A Delsarte–Yudin test of the 2-element subsets of 6 objects as a ground state of 1/r⁴ on S⁴

N = 15 classical particles lie on the unit sphere in ℝ⁵, and r is the chord between two. The energy E sums 1/r⁴ over all 105 pairs, and E₀ is its minimum. The candidate is the vectors in ℝ⁶ with 2 entries 4 and 4 entries −2, normalized, in the hyperplane of zero sum.

Bounds are rounded outwards (lower ones down, upper ones up). Unlike other decimals, differences from a bound (also as percentages) use its printed value.

Each has squared length 48. Moving j of the positive entries, in C(2, j) C(4, j) ways, lowers the dot product by 36j, so the inner product of the unit vectors is 1 − (3/4)j.

With t = x·y = 1 − r²/2, a pair has f(t) = 1/(2 − 2t)². The zonal polynomials of S⁴ are P₁ = t, P₂ = (5t² − 1)/4, P₃ = (7t³ − 3t)/4, P₄ = (21t⁴ − 14t² + 1)/8, … Decimals are calculated from unrounded values, and then rounded.
t | partners n | f | P₂ | P₃ | P₄
−1/2 | 6 | 1/9 | 1/16 | 5/32 | −19/128
1/4 | 8 | 4/9 | −11/64 | −41/256 | 53/2048
So E/N = ½ Σ n f = 19/9. The candidate's structure factors S_k = 1 + Σ n P_k are S₁ = 0, S₂ = 0, S₃ = 21/32, S₄ = 81/256, so it's a 2-design. Any configuration's S_k are sums of squares, and for h = Σ c_k P_k,
2E/N = 15c₀ − h(1) + Σ n (f − h) + Σ_(k≥1) c_k S_k.
A bound needs h ≤ f and c₁, c₂, … ≥ 0.

Interpolating f at its own −1/2, −1/2, 1/4, 1/4 gives Newton coefficients 1/9, 4/27, 32/81, 64/81, and h = 35/81 + (500/567) P₁ + (64/81) P₂ + (256/567) P₃. It proves E₀/N ≥ 1.962, and misses the candidate by (c₃S₃)/2 ≈ 0.15.

In an ideal 3-design, the 14 partners would have Σt = −1, Σt² = 2, Σt³ = −1. Gauss quadrature puts them at the roots of 9t² + 4t − 1, that is at −0.6228, 0.1784, with weights 4.37, 9.63. Let h touch f nearby. The divided differences of f at −3/5, −3/5, 1/5, 1/5 are
order 0: 25/256, 25/256, 25/64, 25/64
order 1: 125/1024, 375/1024, 125/128
order 2: 625/2048, 3125/4096
order 3: 9375/16384
Newton's products expand as
t + 3/5 = 3/5 + P₁
(t + 3/5)² = 14/25 + (6/5) P₁ + (4/5) P₂
(t + 3/5)²(t − 1/5) = 16/125 + (96/175) P₁ + (4/5) P₂ + (4/7) P₃
So h = 425/1024 + (2875/3584) P₁ + (2875/4096) P₂ + (9375/28672) P₃. The slack f − h = (625/16384)(t + 3/5)²(t − 1/5)²(19 − 15t)/(1 − t)² is nonnegative on [−1, 1). Hence E₀/N ≥ (15c₀ − h(1))/2 = (15 × 425/1024 − 575/256)/2, and
1.989 ≤ E₀/N ≤ 2.112.

These bounds differ by 0.123, which is 5.8% of the upper bound. Of the slack, 5.4% comes from t = −1/2, 6.2% from t = 1/4 and 88.4% from S₃. The candidate is not a ground state: numerical descent reaches a verified E/N ≤ 2.023, which is below the candidate's E/N by 0.0881, or 72% of the gap. So 1.989 ≤ E₀/N ≤ 2.023.

Lower degrees give 1.52 (degree 1, contacts at −0.071) and 1.83 (degree 2, contacts at −1, 0.077).